Lower bounds from smaller clusters, for charges (+2, −3, +2, −1) of masses (10, 10, 1.5, 1)

Four point charges move in continuous three-dimensional space, with H = Σ pᵢ²/2mᵢ + Σᵢ<ⱼ qᵢqⱼ/rᵢⱼ and ħ = 1. Particles 1 to 4 have charges +2, −3, +2, −1 and masses 10, 10, 1.5, 1. E is the bottom of the spectrum, at zero total momentum. Labels such as 12 name groups of particles. Bound E by splitting H.

Bounds are rounded outwards (lower ones down, upper ones up). Gaps, and percentages of them, come from the printed numbers.

If H is split into pieces, E is at least the sum of their ground energies. An attraction −g/r with kinetic energy νk²/2, where the momentum k is conjugate to the separation, has the ground energy −g²/(2ν). An isolated pair has ν = 1/mᵢ + 1/mⱼ:
attracting pairs | g | ν | energy alone
12 | 6 | 0.2 | −90
14 | 2 | 1.1 | −20/11
23 | 6 | 23/30 | −23.48
34 | 2 | 5/3 | −1.2

Drop the repulsions (13, 24) and divide each particle's kinetic energy equally among its attractions. Rounded down, the pairs get ν₁₂ = 0.1; ν₁₄ = 0.55; ν₂₃ = 0.3833; ν₃₄ = 5/6, so E ≥ −½[36/0.1 + 4/0.55 + 36/0.3833 + 4/(5/6)] ≥ −233.00. Better, particle 1 gives all to 12; 2 gives all to 12; 3 gives all to 23; 4 gives 0.5 to 14 and 0.5 to 34. Then ν₁₂ = 0.2; ν₁₄ = ν₃₄ = 0.5; ν₂₃ = 2/3, and E ≥ −½[36/0.2 + 2 × 4/0.5 + 36/(2/3)] = −125.00.

At zero total momentum p₁ can be eliminated, and any combination Σcₙpₙ with cⱼ − cᵢ = 1 (and c₁ = 0) is conjugate to the separation of i and j. A semidefinite program picks
k₁₂ = p₂ + 0.61p₃ + 0.5p₄, ν₁₂ = 0.1982
k₁₄ = 0.01p₂ + 0.03p₃ + p₄, ν₁₄ = 0.574
k₂₃ = −0.03p₂ + 0.97p₃ + 0.13p₄, ν₂₃ = 0.72
k₃₄ = −0.13p₃ + 0.87p₄, ν₃₄ = 0.607
To three decimals, Σνk² is 0.199p₂² + 0.762p₃² + 1.095p₄² + 0.2p₂·p₃ + 0.204p₂·p₄ + 0.2p₃·p₄, and twice the kinetic energy is 0.2p₂² + 0.767p₃² + 1.1p₄² + 0.2p₂·p₃ + 0.2p₂·p₄ + 0.2p₃·p₄. Unrounded, the latter minus the former is positive semidefinite. So E ≥ −½[36/0.1982 + 4/0.574 + 36/0.72 + 4/0.607] ≥ −122.60.

A triple can also keep part of a repulsion. Each takes a positive part of the kinetic form, which fixes its three ν (rounded here, with their shares of the isolated values; the rest of each is spent in triples that lack that pair). Its energy is at least inf (hφ)/φ for its Hamiltonian h and any φ > 0 (Barta). Here log φ is a polynomial of 255 terms in compactified distances, and Bernstein expansions verify the infimum. With optimized shares:
124: potential −0.66/r₁₂ − 2/r₁₄ + 1.92/r₂₄, with ν₁₂ = 0.02196 (11%), ν₁₄ = 0.20165 (18%), ν₂₄ = 0.15506 (14%). Its pair 12 alone would have −9.918, and the triple is above −10.076.
123: potential −5.34/r₁₂ − 5.22/r₂₃ + 4/r₁₃, with ν₁₂ = 0.1780 (89%), ν₂₃ = 0.5091 (66%), ν₁₃ = 0.5004 (65%). Its pair 12 alone would have −80.10, and the triple is above −82.042.
234: potential −0.78/r₂₃ − 2/r₃₄ + 1.08/r₂₄, with ν₂₃ = 0.2556 (33%), ν₃₄ = 1.3490 (81%), ν₂₄ = 0.8001 (73%). Its pair 34 alone would have −1.483, and the triple is above −1.672.
No attraction goes to 134. So E ≥ −10.076 − 82.042 − 1.672 ≥ −93.79.

From above, 200 correlated Gaussians give E ≤ −93.37, in ball arithmetic. Relative to that energy:
pieces | E ≥ | gap | seconds
pairs, equal shares | −233.00 | 150% | –
pairs, tuned shares | −125.00 | 34% | –
pairs, mixed momenta | −122.60 | 31% | 0.03
triples | −93.79 | 0.45% | 64
Thus −93.79 ≤ E ≤ −93.37, from the row for triples. Triples close 99% of the gap that pairs leave.

The rest is uncertified. The triples' own trial energies add up to −93.42, so up to about 88% of their gap comes from bounding them, and the rest from the splitting. With the repulsions dropped, the best triples would give about −121. In the Gaussian state the repulsion is 11.6 (13) and 2.42 (24), or 48% of the pairs' gap of 29.23. Each triple's mean in that state exceeds its bound. The last column is the loss, relative to |E|, of the best splitting without that triple and its copies.
triple | mean | excess, over all copies | loss without it
124 | −9.913 | 0.163 | 1.7%
123 | −81.831 | 0.211 | 23%
234 | −1.630 | 0.042 | 1.3%

The relaxations' optimal ⟨1/r⟩, beside the Gaussian state's:
pairs | coupling | pairs' optimum | triples' optimum | Gaussians
12 | −6 | 30.3 | 30 | 29.9
13 | +4 | dropped | 2.9 | 2.90
14 | −2 | 3.48 | 0.87 | 0.805
23 | −6 | 8.33 | 3.0 | 2.97
24 | +3 | dropped | 0.86 | 0.805
34 | −2 | 3.29 | 0.96 | 0.857